Order of two Bloch levels at Γ in an orthorhombic lattice with space group Pnc2

A particle in the infinite continuum has H = −∇² + V, with

V = −0.4 C₁ + 0.3 C₂ + 0.2 C₃ − 0.5 C₄
C₁ = cos x
C₂ = sin x sin y
C₃ = cos y cos z
C₄ = cos x cos y sin z

The coordinates are the phases bᵢ·r of the cell's reciprocal basis, so ∇² = ∂x² + 1.5∂y² + 2∂z², with energies in units of ħ²b₁²/2m. Reciprocal vectors G = (h, j, l) have integer entries, and |G|² = h² + 1.5j² + 2l².

At Bloch vector k = (0, 0, 0), sector A is odd under (x, y, z) → (−x, y + π, z + π) and (−x, −y, z). Sector B is even under (−x, y + π, z + π) and (−x, −y, z). Bound their lowest levels, E_A and E_B, and Δ = E_B − E_A.

Bounds are rounded outwards (lower ones down, upper ones up). Percentages, and bounds on Δ for this V, come from the printed numbers.

Term by term V ≥ −(0.4×1 + 0.3×1 + 0.2×1 + 0.5×1) = −1.4, and subdividing the cell proves V ≥ v = −0.939.

Sector A has symmetrized waves of kinetic energy 1, 1.5, 2.5, …, of which ten are needed.

function | kinetic energy t | mean square
f₁ = sin x | 1 | 1/2
f₂ = sin y | 1.5 | 1/2
f₃ = cos x sin y | 2.5 | 1/4
f₄ = sin 2x | 4 | 1/2
f₅ = sin x cos y cos z | 4.5 | 1/8
f₆ = cos 2x sin y | 5.5 | 1/4
f₇ = sin x cos 2y | 7 | 1/4
f₈ = sin 2x cos y sin z | 7.5 | 1/8
f₉ = sin 2y cos z | 8 | 1/4
f₁₀ = cos x sin 2y sin z | 9 | 1/8

C₁f₁ = (1/2) f₄
C₂f₁ = (1/2) f₂ − (1/2) f₆
C₃f₁ = f₅
C₄f₁ = (1/2) f₈
Vf₁ = 0.15 f₂ − 0.2 f₄ + 0.2 f₅ − 0.15 f₆ − 0.25 f₈
C₁f₂ = f₃
C₂f₂ = (1/2) f₁ − (1/2) f₇
C₃f₂ = (1/2) f₉
C₄f₂ = (1/2) f₁₀
Vf₂ = 0.15 f₁ − 0.4 f₃ − 0.15 f₇ + 0.1 f₉ − 0.25 f₁₀

So f₁ has energy θ = 1, and squared couplings (after normalization) w₂ = 0.15² = 0.0225, w₄ = 0.2² = 0.04, w₅ = 0.2²/4 = 0.01, w₆ = 0.15²/2 = 0.01125 and w₈ = 0.25²/4 = 0.015625. Orthogonal to f₁ and f₂, H ≥ t + v ≥ 2.5 − 0.939 = 1.561. So E = 0.921 is a lower bound if the Schur complement of H − E on f₁ and f₂ is nonnegative. Each other function lowers that by at most the product of its couplings over t + v − E, which leaves 1/2 × [[a, b], [b, c]], with
a = 0.079 − 0.04/2.14 − 0.01/2.64 − 0.01125/3.64 − 0.015625/5.64 ≥ 0.0506
c = 0.579 − 0.08/0.64 − 0.01125/5.14 − 0.005/6.14 − 0.015625/7.14 ≥ 0.4488
b = 0.15
As a > 0 and ac ≥ b², E_A ≥ 0.921. From above, f₁ + u f₂ has energy (1 + 0.3 u + 1.5 u²)/(1 + u²), and u = −0.28 gives E_A ≤ 0.959.

Sector B starts at t = 0, 1, 2.5, …, of which ten are needed.

function | t | mean square
g₁ = 1 | 0 | 1
g₂ = cos x | 1 | 1/2
g₃ = sin x sin y | 2.5 | 1/4
g₄ = cos y cos z | 3.5 | 1/4
g₅ = cos y sin z | 3.5 | 1/4
g₆ = cos 2x | 4 | 1/2
g₇ = cos x cos y cos z | 4.5 | 1/8
g₈ = cos x cos y sin z | 4.5 | 1/8
g₉ = sin 2x sin y | 5.5 | 1/4
g₁₀ = cos 2x cos y sin z | 7.5 | 1/8

C₁g₁ = g₂
C₂g₁ = g₃
C₃g₁ = g₄
C₄g₁ = g₈
Vg₁ = −0.4 g₂ + 0.3 g₃ + 0.2 g₄ − 0.5 g₈
C₁g₂ = (1/2) g₁ + (1/2) g₆
C₂g₂ = (1/2) g₉
C₃g₂ = g₇
C₄g₂ = (1/2) g₅ + (1/2) g₁₀
Vg₂ = −0.2 g₁ − 0.25 g₅ − 0.2 g₆ + 0.2 g₇ + 0.15 g₉ − 0.25 g₁₀

Here θ = 0, and w₂ = 0.4²/2 = 0.08, w₃ = 0.3²/4 = 0.0225, w₄ = 0.2²/4 = 0.01 and w₈ = 0.5²/8 = 0.03125. Keeping g₁ and g₂, with E = −0.101 below 2.5 − 0.939:
a = 0.101 − 0.0225/1.662 − 0.01/2.662 − 0.03125/3.662 ≥ 0.0751
c = 0.5505 − 0.015625/2.662 − 0.02/3.162 − 0.005/3.662 − 0.005625/4.662 − 0.0078125/6.662 ≥ 0.5345
b = −0.2
As a > 0 and ac ≥ b², E_B ≥ −0.101. From above, g₁ + u g₂ has energy (−0.4 u + 0.5 u²)/(1 + 0.5 u²), and u = 0.37 gives E_B ≤ −0.074.

So far −1.06 ≤ Δ ≤ −0.995, which already puts B lower. Now let P project on a sector's n functions of least kinetic energy, listed above or not. Ritz's upper bound ignores the rest. Schur's lower bound keeps the couplings to them, but lowers V to −0.939 among them. Aronszajn's lowers W = V + 0.939 ≥ 0 to WP(PWP)⁻¹PW, and also bounds the second level, which Temple's inequality needs.

sector | n | Ritz (upper) | Schur | Aronszajn | Temple | (upper − best lower)/splitting | time
A | 1 | 1.00 | 0.51 | 0.53 | −4.00 | 46% | 4 ms
A | 3 | 0.955 | 0.927 | 0.928 | 0.810 | 2.6% | 5 ms
A | 7 | 0.9374 | 0.9343 | 0.9343 | 0.9041 | 0.30% | 4 ms
A | 17 | 0.934772 | 0.934735 | 0.934735 | 0.934090 | 0.0036% | 6 ms
A | 39 | 0.9347397 | 0.9347382 | 0.9347382 | 0.9346979 | 0.00015% | 9 ms
B | 1 | 0.00 | −0.27 | −0.23 | −0.42 | 22% | 5 ms
B | 3 | −0.082 | −0.097 | −0.096 | −0.124 | 1.4% | 4 ms
B | 8 | −0.09324 | −0.09383 | −0.09382 | −0.09616 | 0.056% | 5 ms
B | 20 | −0.093725 | −0.093744 | −0.093743 | −0.093890 | 0.0018% | 6 ms

Hence −1.0284827 ≤ Δ ≤ −1.0284632, and B is lower. Among all the levels at this k (uncertified), E_A is band 2 and E_B is band 1.

First-order perturbation theory gives Δ = −1. Second order gives 1 − 0.0225/0.5 − 0.04/3 − 0.01/3.5 − 0.01125/4.5 − 0.015625/6.5 ≈ 0.93391 for A, which is provably too low, by about 0.081% of |Δ|. For B it gives 0 − 0.08/1 − 0.0225/2.5 − 0.01/3.5 − 0.03125/4.5 ≈ −0.09880, which is provably too low, by about 0.49% of |Δ|.

By Hellmann–Feynman, ⟨C⟩ is a level's slope in that term's amplitude. Every term has mean 0 in f₁ and g₁. The means in the converged states are uncertified, and the last column is proved.

term | mean in state A | in state B | Δ without the term
C₁ | 0.08 | 0.35 | [−0.970, −0.969]
C₂ | −0.29 | −0.05 | [−1.07, −1.06]
C₃ | −0.03 | −0.03 | [−1.03, −1.02]
C₄ | 0.01 | 0.03 | [−1.03, −1.02]